Choosing among the T1 and T2′ conditions

Example 1: formaldonitrone with its C–N bond stretched to 1.70 Å, in the valence orbitals of 6-31G

Formaldonitrone (CH₃NO, SMILES C=[NH+][O-]), with its C–N bond stretched from 1.29 to 1.70 Å. Its nuclei are fixed at these points, in Å:
C 0.299 −1.362 0
N −0.4 0.187 0
O 0.175 1.291 0
H4 1.37 −1.456 0
H5 −0.328 −2.233 0
H6 −1.438 0.222 0
We keep 18 electrons in 15 localized RHF/6-31G valence orbitals, freeze 6 core electrons and leave out everything beyond the span of the intrinsic atomic orbitals (built on a minimal ANO-RCC basis). Filled in Hartree–Fock: 1 = σ(C–N), 2 = πz(C–N), 3 = σ(C–H4), 4 = σ(C–H5), 5 = σ(N–O), 6 = πz(N–O), 7 = σ(N–H6), 8 = s(O), 9 = p(O). Empty: 10 = σ*(C–N), 11 = πz*(C–N–O), 12 = σ*(C–H4), 13 = σ*(C–H5), 14 = σ*(N–O), 15 = σ*(N–H6).

H is the Hamiltonian in these orbitals, defined by its integrals rounded to doubles, and E₀ is its lowest singlet energy, in this finite basis and not the continuum. Energies are in millihartree, measured from the Hartree–Fock energy, rounded to −168.61293 hartree. Hartree–Fock means the solution that our iterations reach, which need not be the lowest. Bounds are proved, rounding errors included, and other numbers are only computed. The bounds are rounded outwards, and the windows between them come from the printed numbers. A solve can stop short of its optimum, usually by under 0.1 millihartree, so two solves of the same program can differ slightly.

A lower bound L comes from a semidefinite program that writes H − L as a sum of squares, plus terms that vanish at this electron number and spin. The P, Q and G conditions supply the squares O†O in which O is a sum of terms a_p a_q (P), of terms a†_p a†_q (Q), or of terms a†_p a_q and a constant (G). The T2′ condition supplies (C + u)†(C + u) + (C + v)(C + v)†, whose three-body parts cancel. Here C is a sum of cubic terms a†_p a_q a_r, and u and v are sums of single annihilators. The T1 condition supplies C†C + CC† with C a sum of terms a_p a_q a_r. For a singlet, T1 and T2′ each split by the spin of C, into a doublet and a quartet part. The quartet part of T2′ has no u or v, so it is plain T2. The dual program minimizes the energy over one- and two-electron density matrices that give the vanishing terms a zero mean and no allowed square a negative one. No real state need have these relaxed density matrices. A square's mean is a quadratic form in its coefficients, so each condition says that this form's matrix has no negative eigenvalue. To write it, we normal-order the terms with respect to Hartree–Fock, and count distinct products of spin-orbital operators as orthonormal.

An upper bound comes from a trial state, for which we try two or more choices of orbitals and starting point, suggested by a rough solve with the whole T2′ doublet, and keep the most promising. Apart from the bound, we compute the state's second-order perturbation correction, from a random sample of its terms if there are too many to sum.

A selected-CI trial state of about 500,000 determinants in localized orbitals gives E₀ ≤ −254.7, and second-order perturbation theory would lower its energy by 0.05. P and G alone give E₀ ≥ −379.7, so the window between the bounds is 125.0 wide.

P, Q, G and the whole T2′ doublet give E₀ ≥ −258.1, a window of 3.4. All of T1 and the T2 quartet add less than 0.1 to that.

In full, the cubic conditions have 1120 rows (T1 doublet), 455 rows (T1 quartet), 3375 rows (T2′ doublet) and 1575 rows (T2 quartet), one for each independent cubic term. We now start again without them, and add only some at a time, chosen by where their three orbital indices lie. Each round tries several additions, and keeps the one that gains most per new row. We stop after nine rounds, or sooner if we have fewer than four additions to try, or if what is left to gain is under 3% of the rise from our first bound to the whole T2′ doublet's. The sets of orbitals are these.
set | what it holds | orbitals
occupied | the filled orbitals | 1–9
π | the π bonds and antibonds | 2, 6, 11
N | the orbitals that involve N | 1, 2, 5–7, 10, 11, 14, 15
correlated | the orbitals whose occupation changes most in the trial state | 1, 2, 5, 6, 10, 11, 14

Before trying a change, we find the lowest and the fifth-lowest eigenvalue of the enlarged matrix at the present relaxed density matrices, in thousandths. A negative eigenvalue is a violation, and any above −0.05 is shown as 0.

For each cubic condition we consider all its rows, those with a repeated index, and those with at least one, two or three indices in each set. A round's candidates are the ones that would add at least 20 rows and at least 25% to our cubic rows, with only one of each size for each condition. If there are more than nine, we make a quick estimate of the lowest eigenvalue with each, and try the six with the lowest ratio of that to √(new rows), and three others at random. We also try Q in every round until we add it.

Round 1. We try Q and 9 of the 40 candidates.
addition | new rows | lowest eigenvalue | fifth
(a) Q, in full | 225 | −177.1 | −25.3
(b) T1 doublet, at least two indices in the π set | 116 | −86.6 | −65.5
(c) T1 doublet, all three indices in the correlated set | 112 | −88.1 | −15.4
(d) T1 doublet, a repeated index | 210 | −163.7 | −126.5
(e) T1 quartet, at least two indices in the N set | 300 | −25.0 | −18.2
(f) T2′ doublet, all three indices in the π set | 27 | −125.0 | −25.6
(g) T2′ doublet, all three indices in the correlated set | 343 | −140.7 | −50.4
(h) T2′ doublet, at least two indices in the correlated set | 1519 | −148.2 | −121.5
(i) T2′ doublet, a repeated index | 645 | −193.4 | −172.2
(j) T2 quartet, at least two indices in the π set | 153 | −65.7 | −41.2
Gains (here and below, from the unrounded bounds), largest first: (h) 72.7, (a) 63.3, (i) 52.7, (g) 24.7, (d) 17.7, (j) 14.4, (e) 10.9, (c) 7.7, (b) 6.2, (f) 4.2.
We add (a), which gives E₀ ≥ −316.5, a window of 61.8.

Round 2, with 225 rows of Q. We try 9 of the 40 candidates.
addition | new rows | lowest eigenvalue | fifth
(a) T1 doublet, all three indices in the N set | 240 | −12.2 | −6.2
(b) T1 doublet, at least two indices in the N set | 726 | −17.3 | −9.4
(c) T1 doublet, at least two indices in the π set | 116 | −16.2 | −3.1
(d) T1 doublet, all three indices in the correlated set | 112 | −10.8 | −1.7
(e) T1 doublet, at least two indices in the correlated set | 504 | −16.8 | −7.0
(f) T1 quartet, at least one index in the N set | 435 | −7.4 | −5.3
(g) T2′ doublet, at least two indices in the π set | 351 | −16.2 | −10.1
(h) T2′ doublet, at least one index in the π set | 1647 | −38.1 | −20.3
(i) T2 quartet, at least two indices in the N set | 1026 | −12.2 | −9.6
Gains, largest first: (h) 25.2, (i) 16.4, (b) 11.6, (f) 5.8, (e) 5.2, (a) 4.7, (g) 3.8, (c) 1.3, (d) 0.63.
We add (a), which gives E₀ ≥ −311.8, a window of 57.1.

Round 3, with 225 rows of Q and 240 rows of T1 doublet. We try 9 of the 37 candidates.
addition | new rows | lowest eigenvalue | fifth
(a) T1 doublet, at least one index in the occupied set | 830 | −13.4 | −10.5
(b) T2′ doublet, at least two indices in the N set | 2187 | −28.3 | −20.1
(c) T2′ doublet, at least one index in the N set | 3159 | −35.9 | −26.0
(d) T2′ doublet, at least two indices in the π set | 351 | −11.3 | −7.5
(e) T2′ doublet, at least one index in the π set | 1647 | −35.9 | −19.3
(f) T2′ doublet, at least one index in the correlated set | 2863 | −35.9 | −23.7
(g) T2′ doublet, in full | 3375 | −35.9 | −30.4
(h) T2 quartet, at least two indices in the N set | 1026 | −8.8 | −6.8
(i) T2 quartet, at least two indices in the π set | 153 | −5.8 | −1.9
Gains, largest first: (g) 53.6, (c) 46.2, (f) 41.8, (b) 31.7, (e) 22.2, (a) 19.9, (h) 12.1, (d) 2.5, (i) 0.52.
We add (a), which gives E₀ ≥ −291.9, a window of 37.2.

Round 4, with 225 rows of Q and 1070 rows of T1 doublet. We try 9 of the 21 candidates.
addition | new rows | lowest eigenvalue | fifth
(a) T1 quartet, at least one index in the correlated set | 399 | −2.5 | −1.0
(b) T2′ doublet, all three indices in the N set | 729 | −8.9 | −6.0
(c) T2′ doublet, at least two indices in the N set | 2187 | −16.0 | −11.2
(d) T2′ doublet, at least one index in the N set | 3159 | −20.5 | −15.7
(e) T2′ doublet, at least one index in the π set | 1647 | −20.5 | −9.7
(f) T2′ doublet, at least one index in the correlated set | 2863 | −20.5 | −15.3
(g) T2′ doublet, in full | 3375 | −20.5 | −16.4
(h) T2 quartet, at least two indices in the N set | 1026 | −4.4 | −3.8
(i) T2 quartet, at least one index in the π set | 783 | −7.0 | −3.8
Gains, largest first: (g) 33.8, (d) 28.0, (f) 24.2, (c) 19.8, (e) 11.9, (b) 7.1, (h) 5.3, (i) 4.8, (a) 0.75.
We add (g), which gives E₀ ≥ −258.1, a window of 3.4.

Example 2: formaldonitrone with its C–H5 bond stretched to 1.20 Å, in STO-3G

The definitions and methods carry over from above, with every symbol now referring to this example.

Formaldonitrone (CH₃NO, SMILES C=[NH+][O-]), with its C–H5 bond stretched from 1.07 to 1.20 Å. Its nuclei are fixed at these points, in Å:
C 0.189 −1.107 0
N −0.34 0.066 0
O 0.235 1.17 0
H4 1.26 −1.201 0
H5 −0.513 −2.08 0
H6 −1.379 0.101 0
We keep 18 electrons in 15 localized RHF/STO-3G orbitals, and freeze 6 core electrons. Filled in Hartree–Fock: 1 = σ(C–N), 2 = πz(C–N), 3 = pz(C) − pz(O), 4 = σ(C–H4), 5 = σ(C–H5), 6 = σ(N–O), 7 = σ(N–H6), 8 = s(O), 9 = p(O). Empty: 10 = σ*(C–N), 11 = πz*(C–N–O), 12 = σ*(C–H4), 13 = σ*(C–H5), 14 = σ*(N–O), 15 = σ*(N–H6).

Energies are in millihartree, measured from the Hartree–Fock energy, rounded to −166.54747 hartree.

A selected-CI trial state of about 1 million determinants in localized orbitals gives E₀ ≤ −233.7, and second-order perturbation theory would lower its energy by 0.01. P and G alone give E₀ ≥ −359.7, so the window between the bounds is 126.0 wide.

P, Q, G and the whole T2′ doublet give E₀ ≥ −236.3, a window of 2.6. All of T1 and the T2 quartet add less than 0.1 to that.

In full, the cubic conditions have 1120 rows (T1 doublet), 455 rows (T1 quartet), 3375 rows (T2′ doublet) and 1575 rows (T2 quartet), one for each independent cubic term. The sets of orbitals are these.
set | what it holds | orbitals
occupied | the filled orbitals | 1–9
empty | the empty orbitals | 10–15
O | the orbitals that involve O | 3, 6, 8, 9, 11, 14
correlated | the orbitals whose occupation changes most in the trial state | 2, 3, 11, 14

Round 1. We try Q and 9 of the 42 candidates.
addition | new rows | lowest eigenvalue | fifth
(a) Q, in full | 225 | −169.8 | −22.0
(b) T1 doublet, all three indices in the O set | 70 | −112.0 | −0.2
(c) T1 doublet, all three indices in the correlated set | 20 | −56.8 | 0
(d) T1 doublet, at least two indices in the correlated set | 196 | −71.5 | −59.0
(e) T1 doublet, a repeated index | 210 | −152.9 | −133.7
(f) T1 quartet, at least two indices in the occupied set | 300 | −19.7 | −7.6
(g) T2′ doublet, all three indices in the O set | 216 | −164.2 | −40.2
(h) T2′ doublet, all three indices in the correlated set | 64 | −106.5 | −28.4
(i) T2′ doublet, in full | 3375 | −196.2 | −172.6
(j) T2 quartet, all three indices in the correlated set | 24 | −58.2 | 0
Gains (here and below, from the unrounded bounds), largest first: (i) 123, (a) 62.3, (g) 32.3, (e) 21.6, (b) 13.5, (d) 9.2, (h) 5.7, (f) 3.5, (j) 3.4, (c) 2.8.
We add (a), which gives E₀ ≥ −297.4, a window of 63.7.

Round 2, with 225 rows of Q. We try 9 of the 42 candidates.
addition | new rows | lowest eigenvalue | fifth
(a) T1 doublet, at least two indices in the O set | 394 | −5.2 | −2.7
(b) T1 doublet, at least two indices in the correlated set | 196 | −8.8 | −4.7
(c) T2′ doublet, at least one index in the occupied set | 3159 | −33.1 | −24.5
(d) T2′ doublet, at least one index in the O set | 2646 | −27.9 | −16.2
(e) T2′ doublet, at least two indices in the correlated set | 592 | −13.8 | −9.4
(f) T2′ doublet, at least one index in the correlated set | 2044 | −33.9 | −19.0
(g) T2′ doublet, in full | 3375 | −34.1 | −29.0
(h) T2 quartet, at least two indices in the occupied set | 1026 | −12.7 | −8.2
(i) T2 quartet, at least one index in the occupied set | 1485 | −13.5 | −9.9
Gains, largest first: (g) 61.1, (c) 59.4, (f) 34.1, (d) 33.8, (i) 28.2, (h) 16.5, (e) 8.1, (b) 1.5, (a) 1.2.
We add (i), which gives E₀ ≥ −269.2, a window of 35.5.

Round 3, with 225 rows of Q and 1485 rows of T2 quartet. We try 9 of the 17 candidates.
addition | new rows | lowest eigenvalue | fifth
(a) T1 doublet, at least two indices in the O set | 394 | −0.8 | 0
(b) T1 doublet, at least one index in the correlated set | 680 | −3.9 | −2.3
(c) T2′ doublet, at least two indices in the occupied set | 2187 | −9.0 | −5.9
(d) T2′ doublet, at least one index in the occupied set | 3159 | −12.1 | −9.6
(e) T2′ doublet, at least two indices in the O set | 1188 | −3.9 | −2.2
(f) T2′ doublet, at least one index in the O set | 2646 | −10.7 | −6.9
(g) T2′ doublet, at least two indices in the correlated set | 592 | −4.5 | −1.7
(h) T2′ doublet, at least one index in the correlated set | 2044 | −13.7 | −7.2
(i) T2′ doublet, in full | 3375 | −14.4 | −10.9
Gains, largest first: (i) 32.9, (d) 31.2, (c) 15.8, (f) 14.0, (h) 13.5, (e) 2.7, (b) 1.9, (g) 1.3, (a) 0.05.
We add (d), which gives E₀ ≥ −238.1, a window of 4.4.

Example 3: fulminic acid with its C–N bond stretched to 1.85 Å, in 6-31G

The definitions and methods carry over from above, with every symbol now referring to this example.

Fulminic acid (CHNO, SMILES C#[N+][O-]), with its C–N bond stretched from 1.15 to 1.85 Å. Its nuclei are fixed at these points, in Å:
C 0 0 1.642
N 0 0 −0.208
O 0 0 −1.386
H 0 0 2.685
We keep 16 electrons in 26 localized RHF/6-31G orbitals, and freeze 6 core electrons. Filled in Hartree–Fock: 1 = σ(C–N), 2 = πx(C–N), 3 = πy(C–N), 4 = σ(C–H), 5 = σ(N–O), 6 = πx(N–O), 7 = πy(N–O), 8 = s(O). Empty: 9 = σ*(C–N), 10 = πx*(C–N–O), 11 = πy*(C–N–O), 12 = σ*(C–H), 13 = σ*(N–O). Outer (empty, and beyond the valence shells): 14–17 = s, px, py, pz on C; 18–21 = s, px, py, pz on N; 22–25 = s, px, py, pz on O; 26 = s on H.

Energies are in millihartree, measured from the Hartree–Fock energy, rounded to −167.13671 hartree.

A selected-CI trial state of about 1 million determinants in natural orbitals gives E₀ ≤ −518.9, and second-order perturbation theory would lower its energy by 8.2. P, Q and G give E₀ ≥ −679.5, so the window between the bounds is 160.6 wide.

P, Q, G and the whole T2′ doublet give E₀ ≥ −549.2, a window of 30.3. With all of T1 and the T2 quartet as well, E₀ ≥ −548.1, a window of 29.2.

In full, the cubic conditions have 5850 rows (T1 doublet), 2600 rows (T1 quartet), 17576 rows (T2′ doublet) and 8450 rows (T2 quartet), one for each independent cubic term. The sets of orbitals are these.
set | what it holds | orbitals
occupied | the filled orbitals | 1–8
empty | the empty orbitals | 9–26
C | the orbitals that involve C | 1–4, 9–12, 14–17
correlated | the orbitals whose occupation changes most in the trial state | 1–3, 5–7, 9–13

Round 1. We try 9 of the 55 candidates.
addition | new rows | lowest eigenvalue | fifth
(a) T1 doublet, all three indices in the C set | 572 | −30.2 | −5.8
(b) T1 doublet, at least two indices in the C set | 2588 | −63.5 | −18.8
(c) T1 doublet, all three indices in the correlated set | 440 | −57.3 | −23.9
(d) T1 doublet, at least two indices in the correlated set | 2255 | −65.7 | −25.4
(e) T1 quartet, all three indices in the C set | 220 | −7.5 | −0.4
(f) T2′ doublet, at least one index in the empty set | 17064 | −79.3 | −58.9
(g) T2′ doublet, all three indices in the C set | 1728 | −39.8 | −32.5
(h) T2′ doublet, all three indices in the correlated set | 1331 | −77.2 | −47.0
(i) T2 quartet, all three indices in the correlated set | 605 | −41.7 | −18.0
Gains (here and below, from the unrounded bounds), largest first: (f) 114, (h) 22.8, (d) 19.6, (g) 15.7, (b) 8.7, (i) 6.6, (c) 5.9, (a) 1.7, (e) 0.64.
We add (h), which gives E₀ ≥ −656.7, a window of 137.8.

Round 2, with 1331 rows of T2′ doublet. We try 9 of the 48 candidates.
addition | new rows | lowest eigenvalue | fifth
(a) T1 doublet, all three indices in the correlated set | 440 | −10.9 | −1.0
(b) T1 doublet, in full | 5850 | −18.0 | −10.6
(c) T2′ doublet, all three indices in the empty set | 5707 | −11.5 | −5.9
(d) T2′ doublet, all three indices in the C set | 1385 | −28.7 | −14.3
(e) T2′ doublet, at least two indices in the C set | 6845 | −40.2 | −20.4
(f) T2′ doublet, at least two indices in the correlated set | 5445 | −34.8 | −20.5
(g) T2′ doublet, a repeated index | 1635 | −22.8 | −11.2
(h) T2 quartet, all three indices in the C set | 792 | −12.5 | −3.3
(i) T2 quartet, at least two indices in the correlated set | 3245 | −7.7 | −3.7
Gains, largest first: (f) 60.7, (e) 50.1, (g) 32.6, (d) 21.7, (b) 20.1, (c) 18.5, (i) 3.5, (h) 3.1, (a) 1.0.
We add (g), which gives E₀ ≥ −624.1, a window of 105.2.

Round 3, with 2966 rows of T2′ doublet. We try 9 of the 41 candidates.
addition | new rows | lowest eigenvalue | fifth
(a) T1 doublet, at least one index in the occupied set | 3912 | −13.2 | −5.8
(b) T1 doublet, at least two indices in the C set | 2588 | −2.3 | −1.8
(c) T1 doublet, at least two indices in the correlated set | 2255 | −12.7 | −5.6
(d) T1 doublet, at least one index in the correlated set | 4730 | −13.8 | −6.5
(e) T1 quartet, at least one index in the occupied set | 1784 | −3.3 | −2.1
(f) T1 quartet, all three indices in the empty set | 816 | 0 | 0
(g) T2′ doublet, all three indices in the C set | 1110 | −9.1 | −4.3
(h) T2′ doublet, at least two indices in the C set | 6150 | −17.8 | −8.8
(i) T2′ doublet, at least two indices in the correlated set | 4950 | −15.4 | −10.6
Gains, largest first: (i) 52.1, (h) 35.1, (g) 13.7, (d) 7.3, (a) 3.3, (c) 2.7, (e) 0.74, (b) 0.45, (f) 0.00.
We add (g), which gives E₀ ≥ −610.4, a window of 91.5.

Round 4, with 4076 rows of T2′ doublet. We try 9 of the 37 candidates.
addition | new rows | lowest eigenvalue | fifth
(a) T1 doublet, at least one index in the occupied set | 3912 | −12.1 | −5.6
(b) T1 doublet, at least one index in the C set | 4940 | −12.2 | −4.5
(c) T1 doublet, at least two indices in the correlated set | 2255 | −11.8 | −5.3
(d) T1 doublet, at least one index in the correlated set | 4730 | −12.7 | −6.4
(e) T1 doublet, in full | 5850 | −12.8 | −6.5
(f) T2′ doublet, at least one index in the empty set | 13302 | −15.8 | −11.4
(g) T2′ doublet, at least two indices in the correlated set | 4320 | −10.7 | −7.3
(h) T2 quartet, at least one index in the empty set | 8226 | −2.7 | −1.6
(i) T2 quartet, at least two indices in the correlated set | 3245 | −0.8 | 0
Gains, largest first: (f) 60.3, (g) 41.9, (e) 8.5, (d) 6.3, (h) 4.0, (a) 3.0, (b) 2.8, (c) 2.4, (i) 0.00.
We add (g), which gives E₀ ≥ −568.4, a window of 49.5.

Round 5, with 8396 rows of T2′ doublet. We try 9 of the 29 candidates.
addition | new rows | lowest eigenvalue | fifth
(a) T1 doublet, at least one index in the occupied set | 3912 | −8.1 | −1.5
(b) T1 doublet, at least one index in the C set | 4940 | −8.2 | −1.3
(c) T1 doublet, at least two indices in the correlated set | 2255 | −8.0 | −1.7
(d) T1 doublet, at least one index in the correlated set | 4730 | −8.3 | −2.1
(e) T1 doublet, in full | 5850 | −8.3 | −2.2
(f) T1 quartet, at least one index in the empty set | 2544 | −0.8 | 0
(g) T1 quartet, in full | 2600 | −0.8 | 0
(h) T2′ doublet, at least one index in the correlated set | 6510 | −4.2 | −2.4
(i) T2′ doublet, in full | 9180 | −4.6 | −2.6
Gains, largest first: (i) 19.2, (h) 18.2, (e) 3.3, (d) 2.0, (b) 1.1, (a) 1.0, (c) 0.82, (f) 0.00, (g) 0.00.
We add (h), which gives E₀ ≥ −550.2, a window of 31.3.

Example 4: aminocarbene with the three bonds at N in one plane, in 6-31G

The definitions and methods carry over from above, with every symbol now referring to this example.

Aminocarbene (CH₃N, SMILES [CH]N), with the three bonds at N in one plane. Its nuclei are fixed at these points, in Å:
C 0.066 −0.191 0.75
N −0.046 0.029 −0.521
H3 0.114 0.775 1.294
H4 −0.088 0.936 −0.998
H5 −0.102 −0.766 −1.148
We keep 12 electrons in 22 localized RHF/6-31G orbitals, and freeze 4 core electrons. Filled in Hartree–Fock: 1 = sp(C), 2 = σ(C–N), 3 = π(C–N), 4 = σ(C–H3), 5 = σ(N–H4), 6 = σ(N–H5). Empty: 7 = σ*(C–N), 8 = π*(C–N), 9 = σ*(C–H3), 10 = σ*(N–H4), 11 = σ*(N–H5). Outer (empty, and beyond the valence shells): 12–15 = s, px, py, pz on C; 16–19 = s, px, py, pz on N; 20 = s on H3; 21 = s on H4; 22 = s on H5.

Energies are in millihartree, measured from the Hartree–Fock energy, rounded to −93.93409 hartree.

A selected-CI trial state of about 1 million determinants in localized orbitals gives E₀ ≤ −212.3, and second-order perturbation theory would lower its energy by 0.53. P, Q and G give E₀ ≥ −276.1, so the window between the bounds is 63.8 wide.

P, Q, G and the whole T2′ doublet give E₀ ≥ −214.6, a window of 2.3. All of T1 and the T2 quartet add less than 0.1 to that.

In full, the cubic conditions have 3542 rows (T1 doublet), 1540 rows (T1 quartet), 10648 rows (T2′ doublet) and 5082 rows (T2 quartet), one for each independent cubic term. The sets of orbitals are these.
set | what it holds | orbitals
occupied | the filled orbitals | 1–6
valence | the valence orbitals | 1–11
empty | the empty orbitals | 7–22
correlated | the orbitals whose occupation changes most in the trial state | 1, 3, 8

Round 1. We try 9 of the 52 candidates.
addition | new rows | lowest eigenvalue | fifth
(a) T1 doublet, at least two indices in the valence set | 1771 | −10.3 | −8.1
(b) T1 quartet, all three indices in the empty set | 560 | 0 | 0
(c) T1 quartet, in full | 1540 | −4.7 | −3.6
(d) T2′ doublet, at least two indices in the occupied set | 1944 | −19.5 | −12.8
(e) T2′ doublet, at least one index in the occupied set | 6552 | −31.2 | −21.5
(f) T2′ doublet, all three indices in the valence set | 1331 | −20.8 | −17.0
(g) T2′ doublet, at least two indices in the correlated set | 540 | −11.9 | −7.7
(h) T2′ doublet, at least one index in the correlated set | 3789 | −25.9 | −19.3
(i) T2′ doublet, a repeated index | 1408 | −15.8 | −7.0
Gains (here and below, from the unrounded bounds), largest first: (e) 58.8, (d) 31.6, (h) 24.9, (f) 19.4, (i) 12.3, (a) 11.9, (c) 4.3, (g) 2.0, (b) 0.00.
We add (d), which gives E₀ ≥ −244.4, a window of 32.1.

Round 2, with 1944 rows of T2′ doublet. We try 9 of the 35 candidates.
addition | new rows | lowest eigenvalue | fifth
(a) T1 doublet, at least one index in the valence set | 3102 | −3.7 | −2.8
(b) T2′ doublet, at least one index in the occupied set | 4608 | −10.9 | −6.6
(c) T2′ doublet, all three indices in the valence set | 575 | −6.0 | −3.9
(d) T2′ doublet, at least two indices in the valence set | 3380 | −10.1 | −6.2
(e) T2′ doublet, at least one index in the valence set | 7373 | −12.8 | −8.0
(f) T2′ doublet, at least one index in the correlated set | 2629 | −10.0 | −5.4
(g) T2′ doublet, a repeated index | 1024 | −6.4 | −3.1
(h) T2 quartet, all three indices in the valence set | 605 | −2.6 | −1.1
(i) T2 quartet, at least one index in the empty set | 4992 | −3.8 | −2.4
Gains, largest first: (e) 29.7, (b) 27.2, (d) 21.5, (f) 14.6, (g) 9.5, (c) 7.6, (i) 5.5, (a) 3.9, (h) 0.72.
We add (c), which gives E₀ ≥ −236.9, a window of 24.6.

Round 3, with 2519 rows of T2′ doublet. We try 9 of the 31 candidates.
addition | new rows | lowest eigenvalue | fifth
(a) T1 doublet, at least one index in the empty set | 3472 | −2.6 | −1.7
(b) T2′ doublet, at least one index in the occupied set | 4158 | −6.4 | −3.8
(c) T2′ doublet, at least two indices in the valence set | 2805 | −4.5 | −2.6
(d) T2′ doublet, at least one index in the valence set | 6798 | −7.3 | −4.8
(e) T2′ doublet, in full | 8129 | −7.4 | −4.9
(f) T2′ doublet, at least one index in the correlated set | 2310 | −5.8 | −2.7
(g) T2′ doublet, a repeated index | 869 | −3.1 | −1.8
(h) T2 quartet, at least two indices in the occupied set | 906 | −0.6 | 0
(i) T2 quartet, all three indices in the empty set | 1920 | 0 | 0
Gains, largest first: (e) 22.2, (d) 22.1, (b) 20.1, (c) 13.9, (f) 12.5, (g) 7.3, (a) 2.1, (h) 0.14, (i) 0.00.
We add (g), which gives E₀ ≥ −229.6, a window of 17.3.

Round 4, with 3388 rows of T2′ doublet. We try 9 of the 28 candidates.
addition | new rows | lowest eigenvalue | fifth
(a) T1 doublet, at least one index in the valence set | 3102 | −1.5 | −0.9
(b) T1 doublet, in full | 3542 | −1.6 | −1.1
(c) T1 quartet, at least two indices in the empty set | 1280 | 0 | 0
(d) T2′ doublet, at least one index in the occupied set | 3960 | −4.0 | −2.5
(e) T2′ doublet, at least two indices in the valence set | 2640 | −3.3 | −2.1
(f) T2′ doublet, at least one index in the valence set | 6270 | −4.7 | −3.0
(g) T2′ doublet, in full | 7260 | −4.7 | −3.1
(h) T2′ doublet, at least one index in the correlated set | 2178 | −3.1 | −1.8
(i) T2 quartet, at least two indices in the valence set | 2541 | −0.4 | 0
Gains, largest first: (f) 14.9, (g) 14.9, (d) 13.7, (e) 11.4, (h) 8.7, (b) 1.1, (a) 0.74, (c) 0.00, (i) 0.00.
We add (e), which gives E₀ ≥ −218.2, a window of 5.9.

Round 5, with 6028 rows of T2′ doublet. We try 9 of the 20 candidates.
addition | new rows | lowest eigenvalue | fifth
(a) T1 doublet, at least one index in the valence set | 3102 | −0.9 | 0
(b) T1 doublet, at least one index in the empty set | 3472 | −1.1 | −0.3
(c) T1 doublet, in full | 3542 | −1.2 | −0.3
(d) T1 quartet, at least one index in the empty set | 1520 | 0 | 0
(e) T2′ doublet, at least one index in the occupied set | 1980 | −1.2 | −0.6
(f) T2′ doublet, at least one index in the valence set | 3630 | −1.4 | −0.7
(g) T2′ doublet, in full | 4620 | −1.4 | −0.7
(h) T2 quartet, at least one index in the occupied set | 3162 | 0 | 0
(i) T2 quartet, at least one index in the valence set | 4477 | 0 | 0
Gains, largest first: (f) 3.5, (g) 3.5, (e) 3.0, (c) 0.19, (b) 0.17, (a) 0.03, (d) 0.00, (h) 0.00, (i) 0.00.
We add (e), which gives E₀ ≥ −215.2, a window of 2.9.